Free energy of a mixed-spin Heisenberg cluster of six sites

Quantum spins a, c of size 1 and b, d, e, f of size 1/2 have H = ΣJ S·S′ = a·b + a·e + b·c + c·d − (b·f + d·e + d·f + e·f). With ħ and Boltzmann's constant 1, bound F = −T ln Z at T = 1.

Bounds are rounded outwards (lower ones down, upper ones up), and the gaps between them come from the printed numbers.

There are 3² × 2⁴ = 144 states. With X = S(S + 1) = 2 and 3/4, the means mₙ of Hⁿ over them are m₁ = 0, m₂ = ΣJ²XX′/3 = (4×(3/4)×2 + 4×(3/4)²)/3 = 11/4 and, with one triangle, def, m₃ = (2/3)ΣΠ(JX) − ΣJ³XX′/6 = (2/3)(−27/64) − (15/4)/6 = −29/32. Exact integer traces give the next ones as 1841/96, −8345/384, 18559/96, −608671/1536.

Adding angular momenta, b·(a + c) ≥ −3/2, a·e ≥ −1, −f·(b + e) ≥ −1/2, c·d ≥ −1 and −d·(e + f) ≥ −1/2, so H ≥ −9/2. Likewise a·(b + e) ≤ 1, c·(b + d) ≤ 1, −b·f ≤ 3/4 and −(d·e + d·f + e·f) ≤ 3/4, so H ≤ 7/2.

Z/144 is the mean over the spectrum of φ(x) = exp(−x), whose derivatives alternate in sign. A Gauss, Radau or Lobatto rule replaces the spectrum by a few weighted nodes with the same first K moments. It fixes none, one or both of those two ends as nodes, and the others are the roots of an orthogonal polynomial. By Hermite's remainder it overestimates Z if it has a node at −9/2, and otherwise underestimates it.
K = 2: Radau gives (11/92) φ(−9/2) + (81/92) φ(11/18) ≈ 10.76 + 0.48, so F ≥ −7.390.
   Radau gives (49/60) φ(−11/14) + (11/60) φ(7/2) ≈ 1.792 + 0.006, so F ≤ −5.556.
K = 3: Lobatto gives 0.064637 φ(−9/2) + 0.8191 φ(−59/416) + 0.1163 φ(7/2) ≈ 5.818 + 0.944 + 0.004, so F ≥ −6.882.
   Gauss, from the roots of 88x² + 29x − 242, gives 0.4506 φ(−1.831) + 0.5494 φ(1.502) ≈ 2.812 + 0.122, so F ≤ −6.046.
K = 4: Radau, from the roots of 135312x² − 111840x − 276511, gives 0.032222 φ(−9/2) + 0.569556 φ(−1.07478) + 0.3982 φ(1.901) ≈ 2.9005 + 1.6684 + 0.0595, so F ≥ −6.503.
   Radau, from the roots of 90000x² + 151328x − 151903, gives 0.28664 φ(−2.3882) + 0.6488 φ(0.7067) + 0.06458 φ(7/2) ≈ 3.123 + 0.320 + 0.002, so F ≤ −6.206.
K = 5: Lobatto, from the roots of 2968863x² + 978492x − 5580091, gives 0.02255 φ(−9/2) + 0.42879 φ(−1.5456) + 0.5062 φ(1.216) + 0.04249 φ(7/2) ≈ 2.0299 + 2.0114 + 0.1500 + 0.0013, so F ≥ −6.404.
   Gauss, from the roots of x³ + 1.142x² − 6.597x − 2.234, gives 0.13933 φ(−3.0595) + 0.5857 φ(−0.3255) + 0.2750 φ(2.243) ≈ 2.970 + 0.811 + 0.029, so F ≤ −6.307.
K = 6: Radau, from the roots of x³ − 0.3948x² − 5.327x + 0.9063, gives 0.01462 φ(−9/2) + 0.2440 φ(−2.206) + 0.5298 φ(0.1689) + 0.2116 φ(2.432) ≈ 1.316 + 2.215 + 0.447 + 0.019, so F ≥ −6.356.
   Radau, from the roots of x³ + 2.4558x² − 4.3877x − 4.4514, gives 0.093640 φ(−3.3664) + 0.5118 φ(−0.7815) + 0.3683 φ(1.692) + 0.02626 φ(7/2) ≈ 2.713 + 1.118 + 0.068 + 0.001, so F ≤ −6.330.

Twenty traces took <0.01 s. Gaps are relative to −T ln 144 − F, which is 1.37 at the last row's midpoint, and K = 11 is skipped.
K | F ≥ | F ≤ | gap
6 | −6.356 | −6.330 | 1.9%
7 | −6.3463 | −6.3401 | 0.45%
8 | −6.3425 | −6.3413 | 0.088%
9 | −6.34206 | −6.34184 | 0.016%
10 | −6.341925 | −6.341893 | 0.0023%
12 | −6.34190951 | −6.34190897 | 3.9×10⁻⁵%
For the lower bound at K = 6, the bond-by-bond floor −5 gives −6.364, and the floor −4.24 from a certified diagonalization gives −6.352.

The susceptibility has χT = tr M²e^(−H/T)/Z, with M = ΣSᶻ. The same rules bound that trace, on the spectrum weighted by M², and it is divided by the opposite bound on Z. The mean of M² over all states is ΣX/3 = 7/3, that of M²H is (2/9)ΣJXX′ = 5/6, and higher powers of H give 805/144, 95/24, 6107/192, 685/32. With K = 12:
T | F ≥ | F ≤ | χT ≥ | χT ≤
4 | −20.231 | −20.230 | 2.101 | 2.102
2 | −10.646 | −10.645 | 1.837 | 1.838
1 | −6.342 | −6.341 | 1.311 | 1.312
1/2 | −4.800 | −4.798 | 0.664 | 0.666
1/4 | −4.38 | −4.35 | 0.26 | 0.34